Does a stack of four dielectric layers reflect at every angle up to 45°?

An infinite stack of period 1 has thicknesses d = 0.5, 0.1, 0.1 and 0.3 and permittivities ε = 5, 12.5, 2 and 4. Let ν be the period over the vacuum wavelength, and λ = (2πν)². Light that has angle θ in vacuum obeys −(p u′)′ = λ w u, with p = 1 and w = ε − sin²θ for TE waves, or p = 1/ε and w = 1 − sin²θ/ε for TM waves. The first gap runs from ν₁ to ν₂. Is any frequency in it for both polarizations and all θ ≤ 45°?

Bounds are rounded outwards (lower ones down, upper ones up). Percentages come from the printed numbers.

As θ grows w falls, so by min–max every edge rises, and only ν₂ at 0° and ν₁ at 45° matter. At 0° the two polarizations have the same bands, so start there with TE. The edges are the two lowest antiperiodic eigenvalues λⱼ = 1/xⱼ, and by Hadamard's theorem the period's transfer matrix has (2 + tr T)/4 = Π(1 − λxⱼ). A layer with r = d/p, m = wd and φ² = λrm multiplies (u, pu′) by [[cos φ, r sin φ/φ], [−λm sin φ/φ, cos φ]]. The running product T is a power series with exact rational coefficients, shown here cut short and rounded:

through layer | r | m | T₁₁ | T₁₂ | T₂₁ | T₂₂
1 | 0.5 | 2.5 | 1 − 0.625λ + 0.065104λ² | 0.5 − 0.10417λ | −2.5λ + 0.52083λ² | 1 − 0.625λ + 0.065104λ²
2 | 0.1 | 1.25 | 1 − 0.9375λ + 0.16211λ² | 0.6 − 0.2λ | −3.75λ + 1.4844λ² | 1 − 1.3125λ + 0.24805λ²
3 | 0.1 | 0.2 | 1 − 1.3225λ + 0.32119λ² | 0.7 − 0.33758λ | −3.95λ + 1.7100λ² | 1 − 1.4425λ + 0.30159λ²
4 | 0.3 | 1.2 | 1 − 2.6875λ + 1.1488λ² | 1 − 0.91433λ | −5.15λ + 4.0800λ² | 1 − 2.4625λ + 1.0221λ²

The full, unrounded product has
(2 + tr T)/4 ≈ 1 − 1.2875 λ + 0.5427224 λ² − 0.09036017 λ³ + 0.008001877 λ⁴ − 0.0004390266 λ⁵ + …

The xⱼ are the Green's operator's eigenvalues, all positive, and Newton's identities give its traces sₙ = Σ xⱼⁿ:
s₁ = Σr Σm/4 = 1×5.15/4 = 1.2875
s₂ ≈ 1.2875 s₁ − 0.5427224 × 2 ≈ 0.5722115
s₃ ≈ 1.2875 s₂ − 0.5427224 s₁ + 0.09036017 × 3 ≈ 0.3090477
s₄ ≈ 1.2875 s₃ − 0.5427224 s₂ + 0.09036017 s₁ − 0.008001877 × 4 ≈ 0.1716781
s₅ ≈ 1.2875 s₄ − 0.5427224 s₃ + 0.09036017 s₂ − 0.008001877 s₁ + 0.0004390266 × 5 ≈ 0.09690629

Since x₁ ≤ s₁, ν₁ ≥ 0.140 (Lyapunov, Krein). The ratio sₙ/sₙ₋₁ bounds x₁ from below, being a weighted mean of the xⱼ. Likewise the roots of (s₃ − xs₂)(s₅ − xs₄) = (s₄ − xs₃)² are Ritz values, and bound x₁ and x₂ from below. From these s₂ to s₅, x² − 0.878369x + 0.174376 ≈ 0, so x₁ ≥ 0.57522 and x₂ ≥ 0.303. Each leaves less of s₅ for the other: x₁⁵ + x₂⁵ ≤ s₅, with x₂ ≤ x₁, gives x₁ ≤ 0.62367 and x₂ ≤ 0.509. The exact traces confirm all four. Without rounding, in terms of ν = 1/(2π√x), and ending at other traces, against a true gap of about 0.0315287 (uncertified, from the roots of 2 + tr T):

last trace | ν₁ | ν₂ | share of the gap proved
1 | ≥ 0.140 | ≥ 0.198 | none
2 | [0.182, 0.239] | ≥ 0.217 | none
3 | [0.193, 0.217] | ≥ 0.217 | none
4 | [0.198, 0.214] | [0.220, 0.605] | 19.0%
5 | [0.2015, 0.2099] | [0.223, 0.290] | 41.5%
6 | [0.2045, 0.2064] | [0.231, 0.243] | 78.0%
7 | [0.20527, 0.20548] | [0.2359, 0.2377] | 96.5%
8 | [0.205352, 0.205373] | [0.23676, 0.23699] | 99.6%
9 | [0.2053602, 0.2053622] | [0.236873, 0.236903] | 99.9%

For TM at 45°:

through layer | r | m | T₁₁ | T₁₂ | T₂₁ | T₂₂
1 | 2.5 | 0.45 | 1 − 0.5625λ + 0.052734λ² | 2.5 − 0.46875λ | −0.45λ + 0.084375λ² | 1 − 0.5625λ + 0.052734λ²
2 | 1.25 | 0.096 | 1 − 1.185λ + 0.20380λ² | 3.75 − 1.3469λ | −0.546λ + 0.167295λ² | 1 − 0.8625λ + 0.13688λ²
3 | 0.2 | 0.075 | 1 − 1.3017λ + 0.246432λ² | 3.95 − 1.548λ | −0.621λ + 0.26045λ² | 1 − 1.1513λ + 0.24508λ²
4 | 1.2 | 0.2625 | 1 − 2.2044λ + 0.80725λ² | 5.15 − 3.6146λ | −0.8835λ + 0.71374λ² | 1 − 2.3456λ + 0.89132λ²

The full, unrounded product has
(2 + tr T)/4 ≈ 1 − 1.13750625 λ + 0.4246434 λ² − 0.06276235 λ³ + 0.004942766 λ⁴ − 0.0002414705 λ⁵ + …

s₁ = Σr Σm/4 = 5.15×0.8835/4 = 1.13750625
s₂ ≈ 1.13750625 s₁ − 0.4246434 × 2 ≈ 0.4446337
s₃ ≈ 1.13750625 s₂ − 0.4246434 s₁ + 0.06276235 × 3 ≈ 0.2110261
s₄ ≈ 1.13750625 s₃ − 0.4246434 s₂ + 0.06276235 s₁ − 0.004942766 × 4 ≈ 0.1028542
s₅ ≈ 1.13750625 s₄ − 0.4246434 s₃ + 0.06276235 s₂ − 0.004942766 s₁ + 0.0002414705 × 5 ≈ 0.05087764

From these s₂ to s₅, x² − 0.763888x + 0.131223 ≈ 0, so x₁ ≥ 0.50301 and x₂ ≥ 0.260. Then x₁ ≤ 0.54860 and x₂ ≤ 0.452. The exact traces confirm all four. Without rounding, in terms of ν = 1/(2π√x), and ending at other traces, against a true gap of about 0.03162:

last trace | ν₁ | ν₂ | share of the gap proved
1 | ≥ 0.149 | ≥ 0.211 | none
2 | [0.194, 0.255] | ≥ 0.231 | none
3 | [0.206, 0.232] | ≥ 0.232 | none
4 | [0.211, 0.228] | [0.234, 0.662] | 19.0%
5 | [0.2148, 0.2245] | [0.236, 0.312] | 36.4%
6 | [0.2184, 0.2206] | [0.245, 0.258] | 77.2%
7 | [0.21927, 0.21953] | [0.2500, 0.2519] | 96.4%
8 | [0.219376, 0.219402] | [0.25087, 0.25112] | 99.5%
9 | [0.2193861, 0.2193887] | [0.250987, 0.251020] | 99.9%

So ν₁ at 45° lies in [0.2193861, 0.2193887] for TM, and nine traces likewise put it in [0.21449, 0.21450] for TE, against [0.236873, 0.236903] for ν₂ at 0°. Hence 0.2193887 < ν < 0.236873 is in the gap throughout, which is 55% of the gap proved at 0°.